Lower bounds from spin-reflection positivity for a C₁₂H₈ hydrocarbon with one square and two hexagons in the Hubbard model

The molecule is C₁₂H₈, with the SMILES C1=Cc2c1ccc1ccccc21. Its 12 carbons, numbered in that order, have one π orbital each, and the 14 bonds are 1–2–…–12, 1–4, 3–12 and 7–12. The Hamiltonian is H = −t Σ hᵢⱼ + U Σ nᵢ↑nᵢ↓, where hᵢⱼ = Σσ (c†ᵢσ cⱼσ + h.c.) hops along a bond. Here t = 1 and U = 1.5, so energies are in units of t.

E(M) is the lowest energy of this finite lattice model with 12 π electrons and Sᶻ = M, that is, with total spin at least M. We certify these energies and the spin gap.

Bounds are rounded outwards (lower ones down, upper ones up), unless marked ≈. Differences and percentages come from the printed numbers, and errors marked < are rounded up.

Atoms 1, 3, 5, 7, 9 and 11 form one sublattice, against six in the other, and we start from half the difference, M = 0. Exchange particles and holes for the down spins, with a sign on one sublattice. A state becomes a 924×924 matrix W, indexed by the occupations a of six up electrons and b of six down holes. H acts as L(W) = TW + WT + D∘W, where T is the spinless hopping, ∘ multiplies entries, and D(a, b) = 9 − 1.5a·b. The cross term is minus a Gram matrix.

Replacing a Hermitian W by |W| can't raise that term and changes no other, so some lowest state has W₀ ⪰ 0 (Lieb). If W ≻ 0 and L(W) ⪰ eW, then E(0) tr(W₀W) = tr(W₀L(W)) ≥ e tr(W₀W). This matrix form of Barta's bound needs only 924×924 factorizations for 853,776 amplitudes. The Hückel levels are ±2.4727, ±1.9378, ±1.4414, ±1.1294, ±0.8693 and ±0.1475. W = 1 has L(W) = 2T, so the lowest six give e ≈ 2×(−7.9981) = −15.9962. The best determinant found gives −11.58087 and a converged Lanczos vector −12.03857. Errors below are measured from the latter, as shares of the correlation energy between the two, 0.45770.

The matrix exp(−βT) is a projected spin-density-wave state, and multiplying its entries by exp(−gD), a Gutzwiller factor, keeps it positive. With tr W² = 1 and δ = 10⁻⁷ added to the diagonal, the largest e and the Rayleigh quotient bracket E(0) (a dash is below −100):

β | g = 0 | g = 0.05 | g = 0.1 | g = 0.2 | g = 0.3
0.3 | [−13.7, −7.2] | [−13.8, −6.8] | [−13.9, −6.5] | [−14.1, −5.8] | [−14.3, −5.1]
0.5 | [−12.90, −9.6] | [−13.01, −9.3] | [−13.2, −9.0] | [−13.4, −8.3] | [−13.6, −7.6]
0.7 | [−18.1, −10.7] | [−12.64, −10.6] | [−12.69, −10.4] | [−12.92, −9.9] | [−13.2, −9.2]
1.5 | [–, −11.61] | [−42, −11.75] | [−19.6, −11.83] | [−12.36, −11.78] | [−12.57, −11.48]
3 | [–, −11.58] | [−60, −11.78] | [−34, −11.91] | [−29, −11.988] | [−24, −11.81]
10 | [–, −11.51] | [–, −11.72] | [–, −11.86] | [–, −11.952] | [–, −11.79]

The best lower bound here, at β = 1.5 and g = 0.2, errs by 70%, and the best upper bound, at β = 3 and g = 0.2, by 11%. The latter state's own lower bound is worse than that of W = 1. Lanczos vectors grown from W = 1 needn't be positive, so δ is tuned for their lower bounds.

steps | least eigenvalue of W | δ | E(0) ≥ | error | E(0) ≤ | error
4 | −0.04 | 0.1 | −13.96 | 420% | −9.260 | 607%
8 | −0.01 | 0.03 | −12.59 | 120% | −11.719 | 70%
12 | −0.004 | 0.1 | −13.25 | 265% | −11.999 | 8.6%
16 | −0.001 | 0.03 | −13.71 | 365% | −12.0315 | 1.5%
24 | −10⁻⁴ | 0.001 | −12.19 | 33% | −12.03853 | 0.0087%
32 | −5×10⁻⁶ | 3×10⁻⁵ | −12.055 | 3.6% | −12.03857 | <0.003%

After 81 Lanczos steps, W's eigenvalues begin 0.900, 0.330, 0.143, 0.115 and 0.092, and four of the 924 are below 10⁻⁷. With δ = 10⁻⁷ it proves −12.03859 ≤ E(0) ≤ −12.03857, in 12 s. Other sectors go the same way.

M | size of W | free electrons | E(M) ≥ | E(M) ≤ | E(M) − E(M − 1)
0 | 924 | −15.9962 | −12.0386 | −12.0385 | –
1 | 792 | −15.7012 | −11.8301 | −11.8300 | [0.2084, 0.2086]
2 | 495 | −13.9626 | −10.4723 | −10.4722 | [1.3577, 1.3579]
3 | 220 | −11.7038 | −8.7121 | −8.7120 | [1.7601, 1.7603]
4 | 66 | −8.8210 | −6.5908 | −6.5907 | [2.1212, 2.1214]
5 | 12 | −4.9454 | −3.7085 | −3.7084 | [2.8822, 2.8824]
6 | 1 | 0.0000 | 0.0000 | 0.0000 | [3.7084, 3.7085]

So the ground state is a singlet, and the lowest state of higher spin is 0.2084 to 0.2086 above it, against 0.2950 for free electrons.